The ground-state spin of spins 1 on a square prism with all its sides capped

All 12 sites have spin s = 1. H = Σ J Sᵢ·Sⱼ over 28 bonds:
J = 3 on 1–9, 1–12, 2–9, 2–10, 3–10, 3–11, 4–11, 4–12, 5–9, 5–12, 6–9, 6–10, 7–10, 7–11, 8–11, 8–12
J = 2 on 1–2, 1–4, 1–5, 2–3, 2–6, 3–4, 3–7, 4–8, 5–6, 5–8, 6–7, 7–8
Without diagonalizing, which total spin from 0 to 12 has the least energy E(S)? M is the total Sᶻ.

Bounds are rounded outwards (lower ones down, upper ones up). Differences and the percentage come from the printed bounds.

Lieb–Mattis fails on the loop 1–2–9–1, with its 3 antiferromagnetic bonds. A best collinear state turns 2, 4, 5, 7 down and frustrates 1–9, 1–12, 3–10, 3–11, 6–9, 6–10, 8–11, 8–12, for an energy −72 + 2×24 = −24 and |M| = 4. Others tie with it at |M| = 0 and 2.

S(A) sums the spins on the sites A, and a ⊗ b → c gives the sizes of two spins and of their sum. In a coupled state Sᵢ acts as gᵢS(A) (projection theorem), with g = 1 at first. Joining A to B adds the energy K times the product S(A)·S(B), where K = Σ J gᵢgⱼ over the bonds between them:
  Align S(1,6) to 2: g = 1/2.
  Align S(2,7) to 2: g = 1/2.
  Align S(3,8) to 2: g = 1/2.
  Align S(4,5) to 2: g = 1/2.
  S(1,6) with S₉, 2 ⊗ 1 → 1: product (2 − 6 − 2)/2 = −3, K = 2×3×(1/2) = 3, energy −9; g scales by (6 − 3)/2 = 3/2 and −1/2.
  S(2,7) with S₁₀, 2 ⊗ 1 → 1: product (2 − 6 − 2)/2 = −3, K = 2×3×(1/2) = 3, energy −9; g scales by (6 − 3)/2 = 3/2 and −1/2.
  S(4,5) with S₁₂, 2 ⊗ 1 → 1: product (2 − 6 − 2)/2 = −3, K = 2×3×(1/2) = 3, energy −9; g scales by (6 − 3)/2 = 3/2 and −1/2.
  S(2,7,10) with S(4,5,12), 1 ⊗ 1 → 2: product (6 − 2 − 2)/2 = 1, K = 0, energy 0; g scales by 1/2 and 1/2.
  S(1,6,9) with S(2,4,5,7,10,12), 1 ⊗ 2 → 1: product (2 − 2 − 6)/2 = −3, K = 6×2×(3/8)×(3/4) + 2×3×(−1/4)×(3/4) + 2×3×(−1/2)×(3/8) = 1.125, energy −3.375; g scales by (2 − 3)/2 = −1/2 and 3/2.
  S(3,8) with S₁₁, 2 ⊗ 1 → 1: product (2 − 6 − 2)/2 = −3, K = 2×3×(1/2) = 3, energy −9; g scales by (6 − 3)/2 = 3/2 and −1/2.
  S(1,2,4,5,6,7,9,10,12) with S(3,8,11), 1 ⊗ 1 → 0: product (0 − 2 − 2)/2 = −2, K = 6×2×(9/16)×(3/4) + 2×3×(−1/2)×(9/16) + 2×3×(−3/8)×(3/4) = 1.6875, energy −3.375.
So min E ≤ −4×9 − 2×3.375 = −42.75, with S = 0. A matrix-product state certifies E(0) ≤ −49.533. Any sector with a lower bound above that is out.

Split H − 6M into solvable pieces and their symmetry images, whose minima add up to a lower bound. M′ is a piece's own M:
  S(1,2,9)² − 2M′ is least at spin 0: 0 − 2×0 = 0 [8 images]
  0.5 S(1,5,9)² − M′ is least at spin 0: 0.5×0 − 1×0 = 0 [8 images]
Bonds in several pieces get their full J: 2×1 = 2 on 1–5; 2 + 1 = 3 on 1–9 (and bonds equivalent by symmetry). The pieces' fields total 2×2 + 2×1 = 6 on every site. Subtract the squares' s(s+1) terms, 72. The sum is −72, so at M = S, E(S) ≥ −72 + 6S. That reaches −49.533 at S ≈ 3.74, and excludes S ≥ 4.

A moment bound minimizes ⟨H⟩ requiring only ⟨O†O⟩ ≥ 0 for spin polynomials O of a given degree (at degree 3, scalars and vectors on connected sites), and that S² acts as S(S+1) in the moments used. Optimality adds two facts about a sector's lowest state: ⟨[H, Sᵢ·Sⱼ×Sₖ]⟩ = 0, and ⟨[O, [H, O]]⟩ ≥ 0 for O = Σ c Sᵢ·Sⱼ. Certified bounds on E(S) (costs are for S = 0), with a dash where one wasn't run:
S | multiplets | degree 1 (9 moments, <0.1 s) ≥ | degree 2 (189, 0.2 s) ≥ | + optimality (189, 0.2 s) ≥ | + degree 3 (1715, 7 s) ≥ | trial ≤
0 | 4213 | −72.001 | −51.735 | −51.380 | −50.080 | −49.533
1 | 11,298 | −70.501 | −50.505 | −50.179 | −49.060 | −48.508
2 | 15,026 | −67.501 | −47.723 | – | – | –
3 | 14,938 | −63.001 | −43.385 | – | – | –
The spins not listed are already excluded.

Degree 1 removes none; degree 2 removes S = 2 and 3; optimality removes none; degree 3 removes S = 1. E(0) is enclosed to 0.547 (1.1% of 49.533). So the ground state has S = 0. The lowest level of another spin lies between −49.06 + 49.533 = 0.473 and −48.508 + 50.08 = 1.572 higher.

Uncertified, symmetrized ⟨Sᵢ·Sⱼ⟩ at S = 0 in the last relaxation (trial state in brackets), for one bond of each symmetry class: −0.67 (−0.66) on 1–2, −0.57 (−0.62) on 1–5, −0.73 (−0.71) on 1–9.